²¹⁶Pb in the g9/2–i11/2–j15/2 shell model with a contact force

²¹⁶Pb is modelled as eight neutrons outside an inert ²⁰⁸Pb core, in the finite basis of the orbits 1g9/2, 0i11/2 and 0j15/2 at ε = 0, 0.8 and 1.4 MeV. They interact only through the contact force −C b³ δ(r₁ − r₂), for oscillator orbitals of length b, with C = 50 MeV. Bound the ground-state energy E, the lowest of 1,946,180 levels.

Bounds are rounded outwards (lower ones down, upper ones up). Gaps come from the printed numbers, and each set of other percentages is rounded to sum to 100%, counting any unlisted rest.

Diagonal elements of the interaction V, in MeV:
g9/2–g9/2, J = 0, 2, 4, 6, 8: −1.72, −0.42, −0.22, −0.13, −0.07
g9/2–i11/2, J = 1…10: 0, −0.02, 0, −0.05, 0, −0.08, 0, −0.14, 0, −0.32
g9/2–j15/2, J = 3…12: −0.67, 0, −0.28, 0, −0.17, 0, −0.11, 0, −0.06, 0
i11/2–i11/2, J = 0, 2, 4, 6, 8, 10: −2.01, −0.49, −0.26, −0.17, −0.11, −0.06
i11/2–j15/2, J = 2…13: 0, −0.04, 0, −0.08, 0, −0.12, 0, −0.17, 0, −0.27, 0, −0.61
j15/2–j15/2, J = 0, 2, 4, 6, 8, 10, 12, 14: −2.34, −0.58, −0.32, −0.21, −0.15, −0.11, −0.07, −0.04
Between J = 0 pairs in g9/2, i11/2, j15/2, V ≈ [−1.72, −0.98, −1.09; −0.98, −2.01, −2.09; −1.09, −2.09, −2.34].

Average over all determinants of (g9/2)⁸. Pair counts times means of the unrounded V are 28·(−0.1906) for g9/2–g9/2. With Σε = 0, this centroid gives E ≤ −5.33.

H is the sum over 28 pairs of V + (ε₁ + ε₂)/7, whose lowest eigenvalues are at least −4.674 (J = 0⁺), −0.998 (J = 0⁺), −0.972 (J = 2⁺) and −0.487 (J = 3⁻). So E ≥ 28·(−4.674) ≥ −130.88. By Yang's bound one pair state holds at most 8·32/(2·38) = 64/19 pairs, so filling the multiplets gives E ≥ (64/19)·(−4.674) + (64/19)·(−0.998) + (320/19)·(−0.972) + (84/19)·(−0.487) ≥ −37.63.

Minimizing ⟨H⟩ over two-body density matrices that obey necessary conditions gives a lower bound. Coupled to good angular momentum, the matrix has 91 entries. D, Q and G require ⟨O†O⟩ ≥ 0 for O = aa, a†a† and a†a, and T1 and T2 require ⟨O†O + OO†⟩ ≥ 0 for a†a†a† and a†a†a, in blocks labelled by the rank and parity of O. Where a row's optimum clearly violates a block not yet imposed, one is named.
conditions | blocks, largest size | E ≥ | gap | violated eigenvalue | time
D | 25, 4 | −130.857 | 1458% | G(1⁺): −1.5 | 30 ms
DQ | 50, 4 | −130.857 | 1458% | G(1⁺): −1.5 | 60 ms
DG | 53, 5 | −13.415 | 0.36% | T2(7/2⁺): −0.063 | 90 ms
DQG | 78, 5 | −13.415 | 0.36% | T2(7/2⁺): −0.063 | 0.1 s
+T1 | 117, 24 | −13.415 | 0.36% | T2(7/2⁺): −0.062 | 0.7 s
+T2 | 160, 73 | −13.388 | 0.025% | – | 8 s
From above, Hartree–Fock (0.2 s) gives −5.769, seniority 0 (15 states, 10 ms) gives −13.385 and diagonalization in the better parity sector (973,142 states, 77 s) gives −13.386. So −13.388 ≤ E ≤ −13.386 MeV, with the lower bound from the +T2 row, whose own certificate isn't printed. Gaps to that upper bound are shares of 8.056 MeV, the trial state's gain below the centroid.

In the trial state, the DQG certificate's squares make up its gap of 0.029 MeV (D 70%, G 30%). Of its 28 G blocks, these matter most. Listed, from unrounded values, are the lowest eigenvalue at the DQ optimum, the MeV lost if the block is dropped, its squares' value in the trial state, and the main transitions in its leading square.
block | eigenvalue | loss | value | transitions
(1⁺) | −1.53 | 1.4 | <0.001 | 72% j15/2→j15/2, 22% g9/2→g9/2
(7⁺) | −1.53 | 0.16 | <0.001 | 57% j15/2→j15/2, 41% g9/2→g9/2
(5⁺) | −1.53 | 0.035 | <0.001 | 80% j15/2→j15/2, 18% g9/2→g9/2
(3⁻) | −1.39 | 0.0062 | 0.002 | 54% j15/2→g9/2, 22% g9/2→j15/2, 15% j15/2→i11/2
(3⁺) | −1.53 | 0.0050 | <0.001 | 54% j15/2→j15/2, 32% g9/2→g9/2, 8% i11/2→g9/2

The orbits' occupations (uncertified), and the number of pairs in the fullest J = 0 state, with I the total spin:
optimum | g9/2 | i11/2 | j15/2 | pairs | ⟨I²⟩
DQ | 1.57 | 3.07 | 3.37 | 28.00 | −2178.1
DQG | 3.27 | 2.64 | 2.09 | 3.28 | 0.0
+T1 | 3.27 | 2.64 | 2.09 | 3.28 | 0.0
+T2 | 3.21 | 2.65 | 2.14 | 3.29 | 0.0
Hartree–Fock | 8.00 | <0.001 | 0 | 0.80 | 9.0
seniority 0 | 3.20 | 2.65 | 2.14 | 3.29 | 0
diagonalization | 3.20 | 2.65 | 2.14 | 3.29 | 0

With ⟨H⟩ ≤ −13.38 added, the last rung proves that the lowest state has, on average, 3.03 to 3.39 nucleons in g9/2, 2.50 to 2.80 in i11/2 and 2.00 to 2.28 in j15/2. So g9/2 holds at least 4.61 fewer than the 8 of simple filling.